The order of the low levels of BH₂⁵⁺ (equilateral triangle, R = 0.6 bohr)

Two electrons move in the continuum around fixed nuclei: B, H(1) and H(2) form an equilateral triangle of side R, where R = 0.6. In atomic units Ĥ = h₁ + h₂ + 1/r₁₂, with h = −∇²/2 − 5/r_B − 1/r_H(1) − 1/r_H(2). Energies omit the nuclear repulsion, 1/0.6 + 2·5/0.6 ≈ 18.333. The point group is C2v, with B at (0, 0, 0.15), H(1) at (0, 0.30, −0.37) and H(2) at (0, −0.30, −0.37). Levels are numbered 1¹A₁, 2¹A₁, … in each sector. How much of their order can be proved?

Bounds are rounded outwards (lower ones down, upper ones up). Gaps come from the printed numbers.

The states of h below −1.23 are counted by the eigenvalues above 1 of its Birman–Schwinger kernel. Expanding that in 1950 Sturmians, with a bound on the rest, shows that eigenvalue number 31 is at most 0.905, so there are only 30: 13×a₁ + 7×b₂ + 7×b₁ + 3×a₂. Gaussian orbitals |i⟩ approximate those, and 6×a₁ + 3×b₁ + 3×b₂ + a₂ more allow for correlation. Bounds on their residuals prove h ≥ Σ eᵢ|i⟩⟨i| − 1.23(1 − P), where P projects on all 43. These are the main ones used below, with their radius about the centre of charge, their mean inverse distance from each kind of centre (which shows where they sit) and their e:

orbital | √⟨r²⟩ | ⟨1/r_B⟩ | ⟨1/r_H(1)⟩ | e
1a₁ | 0.364 | 4.99 | 1.73 | −15.878
2a₁ | 0.781 | 1.73 | 1.97 | −6.536
1b₂ | 0.864 | 1.50 | 1.45 | −5.655
1b₁ | 0.903 | 1.47 | 1.20 | −5.334
3a₁ | 1.2 | 1.41 | 0.89 | −4.795
4a₁ | 1.8 | 0.79 | 0.85 | −2.831
2b₂ | 1.5 | 0.82 | 0.86 | −2.814
5a₁ | 1.7 | 0.77 | 0.78 | −2.755
2b₁ | 1.6 | 0.77 | 0.77 | −2.715

Without repulsion a configuration has its bare energy, the sum of its e. A state with an electron outside P is only known to lie above −15.878 − 1.23 = −17.108, a ceiling on every bound from these orbitals. Bazley's projection restores part of the repulsion: by Cauchy–Schwarz, 1/r₁₂ is at least the operator that is (Q r₁₂ Q)⁻¹ on a set Q of configurations and 0 elsewhere, so that replacement lowers every level. Here Q holds all 1849 products, and the true Ĥ in the same space gives upper bounds (34 s). Each gap is relative to the level's distance below the one-electron ion at −15.877.

level | leading configuration (uncertified) | its bare energy | lower | upper | gap
1¹A₁ | (1a₁)² 99% | −15.878 − 15.878 = −31.756 | −28.963 | −28.769 | 1.5%
1³A₁ | 1a₁ 2a₁ 99% | −15.878 − 6.536 = −22.414 | −21.125 | −21.106 | 0.36%
2¹A₁ | 1a₁ 2a₁ 97% | −15.878 − 6.536 = −22.414 | −20.853 | −20.773 | 1.6%
1³B₂ | 1a₁ 1b₂ 98% | −15.878 − 5.655 = −21.533 | −20.276 | −20.259 | 0.39%
1¹B₂ | 1a₁ 1b₂ 97% | −15.878 − 5.655 = −21.533 | −20.115 | −20.065 | 1.2%
1³B₁ | 1a₁ 1b₁ 98% | −15.878 − 5.334 = −21.212 | −19.987 | −19.970 | 0.42%
1¹B₁ | 1a₁ 1b₁ 96% | −15.878 − 5.334 = −21.212 | −19.843 | −19.800 | 1.1%
2³A₁ | 1a₁ 3a₁ 98% | −15.878 − 4.795 = −20.673 | −19.632 | −19.622 | 0.27%
3¹A₁ | 1a₁ 3a₁ 95% | −15.878 − 4.795 = −20.673 | −19.485 | −19.445 | 1.1%
3³A₁ | 1a₁ 4a₁ 86% | −15.878 − 2.831 = −18.709 | −18.064 | −18.047 | 0.78%
4¹A₁ | 1a₁ 4a₁ 84% | −15.878 − 2.831 = −18.709 | −18.009 | −17.970 | 1.9%
2³B₂ | 1a₁ 2b₂ 96% | −15.878 − 2.814 = −18.692 | −17.957 | −17.932 | 1.2%
2¹B₂ | 1a₁ 2b₂ 95% | −15.878 − 2.814 = −18.692 | −17.952 | −17.924 | 1.4%
4³A₁ | 1a₁ 5a₁ 85% | −15.878 − 2.755 = −18.633 | −17.928 | −17.905 | 1.1%
5¹A₁ | 1a₁ 5a₁ 87% | −15.878 − 2.755 = −18.633 | −17.923 | −17.898 | 1.2%
2³B₁ | 1a₁ 2b₁ 95% | −15.878 − 2.715 = −18.593 | −17.896 | −17.874 | 1.1%
2¹B₁ | 1a₁ 2b₁ 95% | −15.878 − 2.715 = −18.593 | −17.888 | −17.863 | 1.3%

The same calculation puts every other level at −17.851 or above, so exactly 9·1 + 8·3 = 33 states lie lower, counting each level's spin and spatial degeneracy. The proved order is 1¹A₁ < 1³A₁ < 2¹A₁ < 1³B₂ < 1¹B₂ < 1³B₁ < 1¹B₁ < 2³A₁ < 3¹A₁ < 3³A₁ < 4¹A₁ < {2³B₂, 2¹B₂, 4³A₁, 5¹A₁} < {2³B₁, 2¹B₁}, with chains of overlapping enclosures in braces. Within braces, 2³B₂ lies below 4³A₁ and 5¹A₁; 2¹B₂ lies below 5¹A₁.

Separate Temple–Lehmann bounds with correlated Gaussians narrow 1¹A₁ to [−28.7776330, −28.7776002], 1³A₁ to [−21.109528, −21.109230], 2¹A₁ to [−20.78167, −20.78136], 1³B₂ to [−20.261589, −20.261352] and 3¹A₁ to [−19.44928, −19.44882].

Where one configuration makes up at least half of both a triplet and a singlet of the same symmetry, the best of these enclosures test Hund's rule. The means are those of the pure configuration in each spin:

configuration | levels | ⟨r₁₂⟩ | ⟨1/r₁₂⟩ | singlet − triplet | lower level
1a₁ 2a₁ | 1³A₁, 2¹A₁ | 0.874, 0.791 | 1.35, 1.74 | [0.327560, 0.328168] | triplet
1a₁ 1b₂ | 1³B₂, 1¹B₂ | 0.900, 0.826 | 1.32, 1.58 | [0.146352, 0.196589] | triplet
1a₁ 1b₁ | 1³B₁, 1¹B₁ | 0.923, 0.856 | 1.29, 1.53 | [0.127, 0.187] | triplet
1a₁ 3a₁ | 2³A₁, 3¹A₁ | 1.09, 1.06 | 1.09, 1.33 | [0.17272, 0.18318] | triplet
1a₁ 4a₁ | 3³A₁, 4¹A₁ | 1.77, 1.76 | 0.706, 0.784 | [0.038, 0.094] | triplet
1a₁ 2b₂ | 2³B₂, 2¹B₂ | 1.47, 1.47 | 0.806, 0.824 | [−0.020, 0.033] | undecided
1a₁ 5a₁ | 4³A₁, 5¹A₁ | 1.59, 1.59 | 0.751, 0.772 | [−0.018, 0.030] | undecided
1a₁ 2b₁ | 2³B₁, 2¹B₁ | 1.56, 1.56 | 0.760, 0.777 | [−0.014, 0.033] | undecided